Bounds from closed walks for the Falicov–Kimball model on a chain with four-rings and four sites per cell at n = 1

Spin-½ electrons move on an infinite one-dimensional lattice with sites A, B, C and D in each cell. Each cell's bonds, with the far end's cell offset in brackets, are of five types:
  α: A–B, with t↑ = 1
  β: B–C, D–B(1), with t↑ = 1
  γ: C–D, with t↑ = 1
  δ: A–A(1), with t↑ = 1
  ζ: A–D, C–A(1), with t↑ = 2
Coordination numbers are 5 for A, and 3 for B, C and D.

  H = −Σ_bonds t↑ T↑_ij + Σ_sites U d_i,

with T↑_ij = c†_i↑ c_j↑ + h.c., n_i = n_i↑ + n_i↓ and d_i = n_i↑ n_i↓. Here U = 8. There is n = 1 electron per site, with any magnetization, and e is the ground-state energy per site. What do closed walks prove about e and ⟨d⟩?

Bounds are rounded outwards (lower ones down, upper ones up), and a tiny safety margin can shift even round values. Gaps come from the printed bounds.

The Langer–Mattis bound. The lattice is bipartite, so averaging over particle–hole conjugation makes every ⟨n_iσ⟩ = ½. Then b_iσ = (2n_i,−σ − 1)c_iσ has {b, b†} = 1 and ⟨{c, b†}⟩ = 0, so c and b obey Pauli's principle as two orbitals would. Since d = (c†b + b†c)/4 + n_σ/2, H is quadratic in them apart from U/4 per site, and a level ε of the spin-up hopping matrix gives the block [[ε, 2], [2, 0]] for spin up, which takes all of U. Filling the negative levels gives
  e ≥ 2 − avg √(0.25ε² + 4),
where avg is the mean over that matrix's spectrum. Freezing the down spins on either sublattice, with equal probability, puts the up spins in a staggered potential ±4, so
  e ≤ 2 − avg √(0.25ε² + 4). The two expressions agree, so this is the exact energy.

At wave number k the levels solve ε⁴ + (2 cos k)ε³ − 12ε² + (12 cos k)ε + 3 − 6 cos 2k = 0. Let w count the walks of j steps to each site, weighted by the product of their t. Then Σw², averaged over the start, is M_2j = avg ε^2j.
  From A, by j:
    1: 2 on C(−1), D; 1 on A(−1), B, A(1). Σw² = 11.
    2: 11 on A; 5 on D(−1), C; 3 on B(−1), B(1); 2 on C(−2), D(1); 1 on A(−2), A(2). Σw² = 199.
    3: 30 on C(−1), D; 29 on A(−1), A(1); 21 on B; 7 on D(−2), C(1); 3 on B(−2), B(2); 2 on C(−3), D(2); 1 on A(−3), A(3). Σw² = 4049.
    4: 199 on A; 109 on D(−1), C; 68 on C(−2), D(1); 66 on B(−1), B(1); 51 on A(−2), A(2); 7 on D(−3), C(2); 3 on B(−3), B(3); 2 on C(−4), D(3); 1 on A(−4), A(4). Σw² = 86651.
  From B, by j:
    1: 1 on D(−1), A, C. Σw² = 3.
    2: 3 on A(−1), C(−1), B, D, A(1). Σw² = 45.
    3: 21 on A; 12 on D(−1), C; 6 on C(−2), B(−1), B(1), D(1); 3 on A(−2), A(2). Σw² = 891.
    4: 66 on A(−1), A(1); 60 on C(−1), D; 45 on B; 18 on D(−2), C(1); 9 on B(−2), B(2); 6 on C(−3), D(2); 3 on A(−3), A(3). Σw² = 18837.
    5: 417 on A; 237 on D(−1), C; 159 on C(−2), D(1); 144 on B(−1), B(1); 126 on A(−2), A(2); 21 on D(−3), C(2); 9 on B(−3), B(3); 6 on C(−4), D(3); 3 on A(−4), A(4). Σw² = 411147.
  From C (and likewise D), by j:
    1: 2 on A(1); 1 on B, D. Σw² = 6.
    2: 6 on C; 5 on A; 4 on D(1); 3 on B(1); 2 on A(2); 1 on D(−1). Σw² = 91.
    3: 30 on A(1); 19 on D; 12 on B; 11 on C(−1), C(1); 7 on A(−1); 6 on B(2); 4 on D(2); 2 on A(3). Σw² = 1752.
    4: 109 on A; 91 on C; 77 on D(1); 68 on A(2); 60 on B(1); 37 on D(−1); 18 on B(−1); 14 on C(−2), C(2); 7 on A(−2); 6 on B(3); 4 on D(3); 2 on A(4). Σw² = 36505.
    5: 573 on A(1); 369 on D; 273 on C(−1), C(1); 237 on B; 236 on A(−1); 159 on B(2); 156 on D(2); 112 on A(3); 46 on D(−2); 21 on B(−2); 14 on C(−3), C(3); 7 on A(−3); 6 on B(4); 4 on D(4); 2 on A(5). Σw² = 790628.
Carried on to j = 6, this gives M_2 = (11 + 3 + 2 × 6)/4 = 6.5, M_4 = (199 + 45 + 2 × 91)/4 = 106.5, M_6 = (4049 + 891 + 2 × 1752)/4 = 2111, M_8 = (86651 + 18837 + 2 × 36505)/4 = 44624.5, M_10 = 974941.5 and M_12 = 21742818.

In x = ε², the square root has negative even derivatives and positive odd ones. So Gauss's quadrature overestimates its mean, and Radau's, with an extra node at x = 0, underestimates it.
  One Gauss node, at M_2: e ≥ 2 − √(0.25 × 6.5 + 4) ≥ −0.3718.
  One Radau node, at M_4/M_2 = 213/13 with weight M_2²/M_4 = 169/426: 2 − (257/426) × 2 − (169/426)√(0.25 × 213/13 + 4) gives e ≤ −0.3353.
More nodes are zeros of the orthogonal polynomials P_(j+1) = εP_j − a_j P_(j−1), with a_j = 6.5, 257/26, 19034/3341, ≈5.3377, ≈7.2454, ≈5.2943. Numbers marked ≈ are rounded from exact fractions, which the later steps use. An equation with ≈ has rounded coefficients, and the nodes solve the exact one. Each sum is of weight × square root, and its bound is certified from unrounded values.
  Gauss, to M_6: 257x² − 5675x + 9517 = 0 at 1.82840 and 20.25331; 0.74645 × 2.11118 + 0.25355 × 3.01054 ≈ 2.33921, so e ≥ −0.3393.
  Radau, to M_8: x² − 27.419x + 124.49 ≈ 0 at 5.74301 and 21.67645; 0.42383 × 2.00000 + 0.37590 × 2.33147 + 0.20027 × 3.06906 ≈ 2.33870, so e ≤ −0.3387.
  Gauss, to M_10: x³ − 34.665x² + 284.48x − 268.3 ≈ 0 at 1.08113, 10.97838 and 22.60531; 0.64017 × 2.06647 + 0.20007 × 2.59704 + 0.15976 × 3.10666 ≈ 2.33880, so e ≥ −0.3388.
  Radau, to M_12: x³ − 39.959x² + 429.64x − 927.38 ≈ 0 at 2.86911, 13.99664 and 23.09337; 0.30121 × 2.00000 + 0.40563 × 2.17193 + 0.15763 × 2.73846 + 0.13553 × 3.12623 ≈ 2.33878, so e ≤ −0.3387.
Walks of 16, 24 or 32 steps give −0.33879 ≤ e ≤ −0.33878, in <0.1 s.

Anderson's bound instead spreads one cell of H − μN over equivalent terms of an operator h on the sites A0 B0 C0 D0 A1 B1, numbered from 1, and takes its lowest level over all particle numbers. Sites are named by position, so B1 is site B of cell 1. The best weights, at μ = 4, round to
  h = −(T↑_12 + T↑_56)/2 − 2(T↑_23 + T↑_46)/2 − T↑_34 − T↑_15 − 4(T↑_14 + T↑_35)/2 + 8(d_1 + d_5)/2 + 8(d_2 + d_6)/2 + 16(d_3 + d_4)/2 − 4(n_1 + n_5)/2 − 4(n_2 + n_6)/2 − 8(n_3 + n_4)/2.
With 0, 1, 2, … electrons the lowest levels are about 0.00, −6.51, −10.90, −13.11, −14.95, −16.59, −17.739, −16.59, −14.95, −13.11, −10.90, −6.51, 0.00. The proved minimum gives e ≥ [−17.73885 + 4 × 4]/4 ≥ −0.43472.
Below, U varies, and the best bounds' gap is relative to |upper bound|.
U | Langer–Mattis | cluster | upper bound | gap
2 | −0.69071 | −0.83336 | −0.69066 | 0.0072%
4 | −0.52010 | −0.64562 | −0.52009 | last digit
8 | −0.33879 | −0.43472 | −0.33878 | last digit
16 | −0.19181 | −0.25213 | −0.19180 | last digit
32 | −0.10000 | −0.13279 | −0.09999 | last digit
The cluster is better in no row.

Thus, at U = 8, −0.33879 ≤ e ≤ −0.33878. The lower bound comes from walks of 32 steps, by a separate certificate that is not shown. Since e is concave in U with slope ⟨d⟩, the chord to U = 16 gives ⟨d⟩ ≥ (−0.19181 + 0.33878)/8 ≥ 0.018, and that to U = 4 gives ⟨d⟩ ≤ (−0.33878 + 0.52010)/4 ≤ 0.046. Uncertified, the exact formula's slope is 0.031, and a matrix-product state with about the energy of the upper bound has 0.031.